Cutting planes from counting electrons and coupling spins: 9 electrons in 8 orbitals of NiNH₂ with its N–H3 and N–H4 bonds stretched to 1.40 Å

NiNH₂, with its N–H3 and N–H4 bonds stretched from 1.02 to 1.40 Å. It lies in the yz plane. We keep 9 electrons in 8 localized ROHF/def2-SVP orbitals of the quartet, and freeze the other 28. Filled in the mean field: 1 = px(N), 2 = σ(N–H3), 3 = σ(N–H4). Half filled: 4 = d(Ni), 5 = dxz(Ni), 6 = s(Ni). Empty: 7 = σ*(N–H3), 8 = σ*(N–H4).

H = Σ h_pq E_pq + ½ Σ (pq|rs)(E_pq E_rs − δ_qr E_ps), where E_pq = a_p†a_q + b_p†b_q, and a and b annihilate up and down electrons. Our bounds are for this finite model, defined by these rounded integrals, with h_pq = h_qp, (pq|rs) = (qp|rs) = (rs|pq) and all others zero. Repulsion integrals under 12 were replaced by their mean field. All energies are in millihartree.
h11 = −3556, h22 = −3425, h33 = −3425, h44 = −3499, h55 = −3554, h66 = −2177, h77 = −2946, h88 = −2946, h15 = −38, h23 = −148, h24 = 55, h26 = 36, h27 = −618, h28 = −35, h34 = 55, h36 = 36, h37 = −35, h38 = −618, h46 = −178, h47 = 6, h48 = 6, h67 = 14, h68 = 14, h78 = 22
(11|11) = 591, (11|22) = 457, (11|33) = 457, (11|44) = 298, (11|55) = 314, (11|66) = 213, (11|77) = 460, (11|88) = 460, (22|22) = 588, (22|33) = 389, (22|44) = 232, (22|55) = 240, (22|66) = 179, (22|77) = 573, (22|88) = 389, (33|33) = 588, (33|44) = 232, (33|55) = 240, (33|66) = 179, (33|77) = 389, (33|88) = 573, (44|44) = 984, (44|55) = 912, (44|66) = 387, (44|77) = 228, (44|88) = 228, (55|55) = 1013, (55|66) = 390, (55|77) = 236, (55|88) = 236, (66|66) = 336, (66|77) = 177, (66|88) = 177, (77|77) = 605, (77|88) = 395, (88|88) = 605
(12|12) = 27, (13|13) = 27, (15|15) = 24, (17|17) = 20, (18|18) = 20, (23|23) = 18, (27|27) = 173, (28|28) = 17, (37|37) = 17, (38|38) = 173, (45|45) = 44, (46|46) = 20, (78|78) = 18
(11|15) = −44, (11|23) = 16, (11|27) = 141, (11|38) = 141, (11|46) = 16, (11|78) = −16, (22|15) = −36, (22|23) = 21, (22|26) = 20, (22|27) = 35, (22|37) = 25, (22|38) = 111, (22|67) = −24, (33|15) = −36, (33|23) = 21, (33|27) = 111, (33|28) = 25, (33|36) = 20, (33|38) = 35, (33|68) = −24, (44|15) = 93, (44|24) = −27, (44|26) = −21, (44|27) = 42, (44|34) = −27, (44|36) = −21, (44|38) = 42, (44|46) = 98, (44|67) = 17, (44|68) = 17, (44|78) = −12, (55|15) = 105, (55|24) = −26, (55|26) = −20, (55|27) = 47, (55|34) = −26, (55|36) = −20, (55|38) = 47, (55|46) = 89, (55|67) = 18, (55|68) = 18, (55|78) = −12, (66|15) = 27, (66|26) = −13, (66|27) = 23, (66|36) = −13, (66|38) = 23, (66|46) = 16, (66|67) = 14, (66|68) = 14, (77|15) = −37, (77|23) = 14, (77|26) = 22, (77|27) = 18, (77|37) = 22, (77|38) = 121, (77|67) = −24, (88|15) = −37, (88|23) = 14, (88|27) = 121, (88|28) = 22, (88|36) = 22, (88|38) = 18, (88|68) = −24
(12|17) = 20, (13|18) = 20, (15|27) = −16, (15|38) = −16, (23|27) = 15, (23|28) = 14, (23|37) = 14, (23|38) = 15, (23|78) = 13, (27|38) = 61, (27|67) = 14, (28|37) = 12, (28|78) = 15, (37|78) = 15, (38|68) = 14

How far can a lower bound on the energy E of the lowest quartet be raised by linear inequalities that can be derived by hand, with no new matrix conditions? The variational 2-RDM (two-electron reduced density matrix) lower bound, or bootstrap, is a semidefinite program. Its unknowns are the one- and two-body moments (expectation values), and it minimizes ⟨H⟩ under conditions that the true state meets. The moments that it finds, the minimizer, need not be those of any state. They can be taken real, and averaged over spin rotations and the changes of orbitals' signs that leave H unchanged. For an open shell, averaging over rotations makes the program smaller but the bound weaker. We start with the sum rules ⟨N⟩ = 9, ⟨E_pq N⟩ = 9⟨E_pq⟩ and ⟨S²⟩ = 15/4, and with ⟨O†O⟩ ≥ 0 for every O that removes two electrons (the P condition), adds two (Q) or moves one (G). At each step we try several further conditions, and keep the cheapest that gains at least three quarters as much as the best.

For orbital 1, say, n1 = E11, m1 = 2 − n1, q1 = n1 − 1, S1 is its spin, and z1, s1 and d1 project on zero, single and double occupation. A configuration lists the number of electrons in each orbital. The upper bound comes from a truncated configuration-interaction (CI) trial state, here CI with a fixed number of electrons in each group of orbitals (2 in {1}, 2 in {2,7}, 2 in {3,8}, 1 in {4}, 1 in {5}, 1 in {6}), at −17416.325. Its main configurations, with their weights rounded down, are 22211100 94.2%, 20211120 2.5%, 22011102 2.5%, 21111111 0.45%, 20011122 0.09%. We build several such states with the help of full CI, which is affordable here, and pick one with a small error. Full CI also guides the search, by showing how much is left to gain. Numbers are computed in floating point unless they are called proved. Proved bounds are rounded outwards. Unproved energies and gains can be off by 1 in their last digit, as we round them so that they add up. Working uses the printed numbers, an expectation value given without working uses the unrounded moments, and a 0 may be a small number rounded.

Step 1. P, Q and G give −17428.835, which leaves a gap of 12.510. We show a few of the moments, rounded, in units of 10⁻⁴. We mostly pick ones that differ a lot from the trial state's, or that a test below depends on.
moment | meaning | trial state | minimizer
d8 | σ*(N–H4) doubly occupied | 267 | 375
m1 | holes in px(N) | 0 | 629
q4 | excess electrons in d(Ni) | 0 | 222
q4q5 | excess electrons in d(Ni) times excess electrons in dxz(Ni) | 0 | −111
S1·S5 | spin correlation of px(N) and dxz(Ni) | 0 | −384
S5·S8 | spin correlation of dxz(Ni) and σ*(N–H4) | 0 | 178
E51 | an electron from px(N) to dxz(Ni) | 0 | 376
Against the trial state, the minimizer changes the terms of H that move no electrons by +36.96. Among the others, it saves most on moving an electron from px(N) to dxz(Ni) (−13.54), then an electron from d(Ni) to s(Ni) (−5.67), then a pair from σ(N–H3) to σ*(N–H3) (−5.01).

To find the numbered tests, we scan thousands of simple inequalities at the minimizer, and pick a few that it breaks, favouring short ones with a large estimated gain.

(1) X = q4 + q5 + q6, the electrons in d(Ni), dxz(Ni) and s(Ni) less 3, takes integer values, so X² ≥ X.
⟨X⟩ = ⟨q4 + q5 + q6⟩ = 222 + 172 + 45 = 439
⟨X²⟩ = ⟨3 − s4 − s5 − s6 + 2 q4q5 + 2 q4q6 + 2 q5q6⟩ = 30000 − 9714 − 9744 − 9905 + 2(−111) + 2(−22) + 2(−49) = 273
⟨½X(X − 1)⟩ = ½(273) − ½(439) = −83, which is impossible. The trial state gives 0.

(2) An odd number of electrons in dxz(Ni) leaves a net spin. With Y = q5 and T = 2 S3 − S5 + 2 S8, Y + 2Tz is odd, so its square is at least 1, and averaging over rotations gives 3Y² + 4T² ≥ 3.
⟨Y²⟩ = ⟨1 − s5⟩ = 10000 − 9744 = 256
⟨T²⟩ = ⟨3 s3 + ¾ s5 + 3 s8 − 4 S3·S5 + 8 S3·S8 − 4 S5·S8⟩ = 3(67) + ¾(9744) + 3(79) − 4(105) + 8(−20) − 4(178) = 6454
⟨3Y² + 4T² − 3⟩ = 3(256) + 4(6454) − 30000 = −3416, which is impossible. The trial state gives 470.

(3) The spin of dxz(Ni) can couple to σ*(N–H4) only while that holds one electron, and S5·S8 is −¾ in a singlet and ¼ in a triplet. So S5·S8 ≤ ¼ s8.
⟨¼ s8 − S5·S8⟩ = ¼(79) − 178 ≈ −158, which is impossible. The trial state gives 11.4.

A triangle inequality says that the probabilities of an occupation pattern on three spin orbitals and of its opposite have a nonnegative sum.
A condition's cost is its number of Lagrange multipliers: one for an equation or inequality, and r(r + 1)/2 for each spin block with r rows, which makes 6304 for P, Q and G. Its gain is the rise in the bound when we add it and solve again.
condition | cost | gain
(1) alone | 1 | 0.306
(2) alone | 1 | 0.231
(3) alone | 1 | 0.241
(1), (2) and (3) | 3 | 0.547
(1) for every choice of orbitals | 56 | 0.422
(3) for every choice of orbitals | 56 | 2.072
(2) for every choice of orbitals | 168 | 0.916
all triangle inequalities | 1120 | 1.623
We keep (3) for every choice of orbitals, and the gap falls to 10.438.

Step 2.
moment | meaning | trial state | minimizer
m1 | holes in px(N) | 0 | 477
m1n8 | holes in px(N) times electrons in σ*(N–H4) | 0 | 468
q4q5 | excess electrons in d(Ni) times excess electrons in dxz(Ni) | 0 | −91
S1·S5 | spin correlation of px(N) and dxz(Ni) | 0 | −251
E51 | an electron from px(N) to dxz(Ni) | 0 | 356

(4) X = q4 + q5, the electrons in d(Ni) and dxz(Ni) less 2, takes integer values, so X² ≥ X.
⟨X⟩ = ⟨q4 + q5⟩ = 139 + 125 = 264
⟨X²⟩ = ⟨2 − s4 − s5 + 2 q4q5⟩ = 20000 − 9836 − 9817 + 2(−91) = 165
⟨½X(X − 1)⟩ = ½(165) − ½(264) = −49.5, which is impossible. The trial state gives 0.

(5) An odd number of electrons in px(N), σ(N–H4), dxz(Ni) and σ*(N–H4) leaves a net spin. With Y = m1 + m3 − q5 − n8 and T = S1 − S3 + S5 − S8, Y + 2Tz is odd, so 3Y² + 4T² ≥ 3.
⟨Y²⟩ = ⟨1 + m1 + m3 + n8 + 2 z1 + 2 z3 − s5 + 2 d8 + 2 m1m3 − 2 m1q5 − 2 m1n8 − 2 m3q5 − 2 m3n8 + 2 q5n8⟩ = 10000 + 477 + 703 + 791 + 2(51) + 2(307) − 9817 + 2(348) + 2(274) − 2(134) − 2(468) − 2(−28) − 2(1341) + 2(−5) = 274
⟨T²⟩ = ⟨¾ s1 + ¾ s3 + ¾ s5 + ¾ s8 − 2 S1·S3 + 2 S1·S5 − 2 S1·S8 − 2 S3·S5 + 2 S3·S8 − 2 S5·S8⟩ = ¾(375) + ¾(89) + ¾(9817) + ¾(95) − 2(22) + 2(−251) − 2(24) − 2(22) + 2(−29) − 2(24) = 7038
⟨3Y² + 4T² − 3⟩ = 3(274) + 4(7038) − 30000 = −1026, which is impossible. The trial state gives 117.

(6) Let F be the part of H on px(N), d(Ni) and dxz(Ni), with the mean field of electrons outside (2 in orbital 2, 2 in orbital 3, 1 in orbital 6), which makes h11 = −1569, h44 = −2194, h55 = −2204, h14 = 0, h15 = −155 and h45 = 0.
Diagonalizing it for each number of electrons and spin that can occur there, and rounding down to eighths, shows that F is at least: (0, 0) 0, (1, ½) −2239.875, (2, 0) −3544.625, (2, 1) −3567.625, (3, ½) −4525.25, (3, 3/2) −4511, (4, 0) −4793.5, (4, 1) −4877.125, (5, ½) −4587.75, (6, 0) −3386.
With X = n1 + n4 + n5 − 4 and T = S1 + S4 + S5, it follows that F ≥ L = −4809.375 − 31 X + 278 X² − 34 T². This is a subsystem constraint.
As plain numbers, the minimizer has ⟨F⟩ = −4859.99, ⟨X⟩ = −0.0213, ⟨X²⟩ = 0.058 and ⟨T²⟩ = 1.9367, so ⟨F − L⟩ = −4859.99 + 4809.375 + 31(−0.0213) − 278(0.058) + 34(1.9367) ≈ −1.55, which is impossible. The trial state gives 0.38. Mixing in 1.55/1.93 ≈ 80% of the trial state would repair it, so alone it can close at most that much of the gap.

condition | cost | gain
(4) alone | 1 | 0.127
(5) alone | 1 | 0.161
(6) alone | 1 | 0.063
(4) for every choice of orbitals | 28 | 0.127
(2) for every choice of orbitals | 168 | 0.001
all triangle inequalities | 1120 | 0.199
The last addition has cut the gain of (2) for every choice of orbitals from 0.916 to 0.001. We keep (5) alone, and the gap falls to 10.277.

Step 3.
moment | meaning | trial state | minimizer
m1 | holes in px(N) | 0 | 496
m1n7 | holes in px(N) times electrons in σ*(N–H3) | 0 | 472
m2n7 | holes in σ(N–H3) times electrons in σ*(N–H3) | 1115 | 1340
S1·S5 | spin correlation of px(N) and dxz(Ni) | 0 | −181
E51 | an electron from px(N) to dxz(Ni) | 0 | 300

(7) An odd number of electrons in px(N), σ(N–H3) and σ*(N–H3) leaves a net spin. With Y = m1 + m2 − n7 − 1 and T = S1 − S2 − S7, Y + 2Tz is odd, so 3Y² + 4T² ≥ 3.
⟨Y²⟩ = ⟨1 − m1 − m2 + 3 n7 + 2 z1 + 2 z2 + 2 d7 + 2 m1m2 − 2 m1n7 − 2 m2n7⟩ = 10000 − 496 − 700 + 3(783) + 2(51) + 2(310) + 2(351) + 2(261) − 2(472) − 2(1340) = 9475
⟨T²⟩ = ⟨¾ s1 + ¾ s2 + ¾ s7 − 2 S1·S2 − 2 S1·S7 + 2 S2·S7⟩ = ¾(394) + ¾(81) + ¾(81) − 2(20) − 2(20) + 2(−27) = 283
⟨3Y² + 4T² − 3⟩ = 3(9475) + 4(283) − 30000 = −443, which is impossible. The trial state gives 117. So alone it can close at most 443/560 ≈ 79% of the gap.

(8) X = m1 + m2 − q6 − n7, or 5 less the electrons in px(N), σ(N–H3), s(Ni) and σ*(N–H3), takes integer values, so X² ≥ X.
⟨X⟩ = ⟨m1 + m2 − q6 − n7⟩ = 496 + 700 − 40 − 783 = 373
⟨X²⟩ = ⟨1 + m1 + m2 + n7 + 2 z1 + 2 z2 − s6 + 2 d7 + 2 m1m2 − 2 m1q6 − 2 m1n7 − 2 m2q6 − 2 m2n7 + 2 q6n7⟩ = 10000 + 496 + 700 + 783 + 2(51) + 2(310) − 9938 + 2(351) + 2(261) − 2(122) − 2(472) − 2(38) − 2(1340) + 2(79) = 201
⟨½X(X − 1)⟩ = ½(201) − ½(373) = −86, which is impossible. The trial state gives 0.

condition | cost | gain
(7) alone | 1 | 0.141
(8) alone | 1 | 0.205
(4) alone | 1 | 0.219
(7) for every choice of orbitals | 168 | 0.234
all triangle inequalities | 1120 | 0.245
We keep (4) alone, and the gap falls to 10.058.

In one more step we solve with 4 conditions, but the one that we would keep narrows the gap by under 1%. We stop without it.

Erdahl's T1 condition is ⟨O†O + OO†⟩ ≥ 0 for any sum O of products of three annihilators. The three-body terms cancel. T2 is like T1, but for products of a creator followed by two annihilators. T2′ extends T2 by letting each of its two squares add its own single annihilators, on any of the same orbitals, to O.
These three additions cost 58, and close 20% of the gap. Leaving out each addition in turn would lose 1.665, 0.253 and 0.219. For comparison, P, Q and G would leave 5.158 with all of T1 at a cost of 15792, or 2.990 with all of T2′ at a cost of 164856. On top of all of T2′, our inequalities would still gain 0.031, so it doesn't imply them all.

For the member of the multiplet with Sz = S, which S₊ annihilates, instead of the average over rotations, P, Q and G alone would cost 18200 and leave an energy gap of 5.843.

For the conditions that we kept, the Lagrange multipliers write H as a constant plus terms with nonnegative expectation values (a sum-of-squares certificate, too long to print). Rounding them and the trial state, checking in exact arithmetic and rounding the result outwards proves −17426.384 ≤ E ≤ −17416.325.
Evaluating the certificate in the trial state shows where the remaining gap is, rounded so as to add up: 0.781 in P, 2.378 in Q, 6.403 in G, 0.453 in (3) for every choice of orbitals and 0.043 in (5). The other condition has under 0.001. Full CI gives −17419.009, so 2.684 of the gap is the trial state's own error.